Particular solutions in a convex quadrilateral

The vertices are A(0, 0), B(3, 1), C(1, 2) and D(0, 1), anticlockwise. Enclose the lowest eigenvalues of the continuum −∇² with hard walls.

Bounds are rounded outwards (lower ones down, upper ones up), and the relative error ε is rounded up.

In polar coordinates about a corner, with θ = 0 on the next side and continuous across the polygon, write [ν] = J_ν(2.81r) sin νθ. If ν is a multiple of 180°/angle, this vanishes on both adjacent sides. The sum u of the terms below solves −∇²u = 2.81²u exactly, and is fitted to be small on the walls. Every fit starts from an accurate finite-element estimate of the level.

corner | angle | terms | r, θ at (1, 1) | value there
A | 71.57° | −0.17[2.515] − 0.06[5.030] + 1.22[7.546] | 1.414, 26.6° | −0.078
B | 45° | −0.3[4] + 0.45[8] | 2.000, 26.6° | −0.122
C | 108.43° | 1.56[1.660] − 0.21[3.320] + 1.04[4.980] − 0.56[6.640] | 1.000, 45.0° | 0.719
D | 135° | 0.83[4/3] − 0.45[8/3] + 0.02[4] − 0.1[16/3] + 0.23[20/3] | 1.000, 90.0° | 0.484

side | u at its midpoint, corner by corner | proved bound on its size along the side
AB | 0.0284 − 0.0206 = 0.0078 | 0.013
BC | 0.1537 − 0.1583 = −0.0046 | 0.011
CD | −0.0241 + 0.0243 = 0.0002 | 0.0075
DA | −0.0789 + 0.0799 = 0.0010 | 0.017

On the disc of radius 0.6 about (1, 1), the angular mean of u is 1.003 J₀(2.81r), whose square integrates to 1.003²π×0.6²(J₀² + J₁²), with J₀ = 0.406 and J₁ = 0.577 at the rim. So ‖u‖ ≥ 0.752. Then ε = (wall maximum)√area/‖u‖ ≤ 0.017√3/0.752 ≤ 0.040, and Moler–Payne puts a level between 2.81²/(1 ± ε), in [7.59, 8.23]. It is λ₁, since finite elements prove λ₂ ≥ 14.8. Longer sums, with the wavenumber refitted, give:

terms | relative error ε | lower | upper | time
16 | 0.016 | 7.80 | 8.07 | 90 ms
24 | 0.0014 | 7.921 | 7.945 | 0.1 s
32 | 0.00035 | 7.9303 | 7.9359 | 0.1 s
40 | 2.6×10⁻⁵ | 7.93290 | 7.93333 | 0.2 s
48 | 1.3×10⁻⁵ | 7.93301 | 7.93322 | 0.2 s

With one corner left out and all 32 terms placed at the others, ε is 0.019 without D (ν = 4/3), 0.0051 without C (ν = 1.660), 0.00042 without A (ν = 2.515) and 0.00028 without B (ν = 4).

Higher levels are enclosed in the same way, and numbered by finite-element bounds on their neighbours.

level | the one before ≤ | the next ≥ | ε, 48 terms | enclosure
2 | 7.94 | 21.3 | 9.2×10⁻⁷ | 14.990059 to 14.990087
3 | 15.0 | 26.2 | 1.1×10⁻⁶ | 21.621428 to 21.621477
4 | 21.7 | 31.2 | 9.6×10⁻⁷ | 26.566307 to 26.566359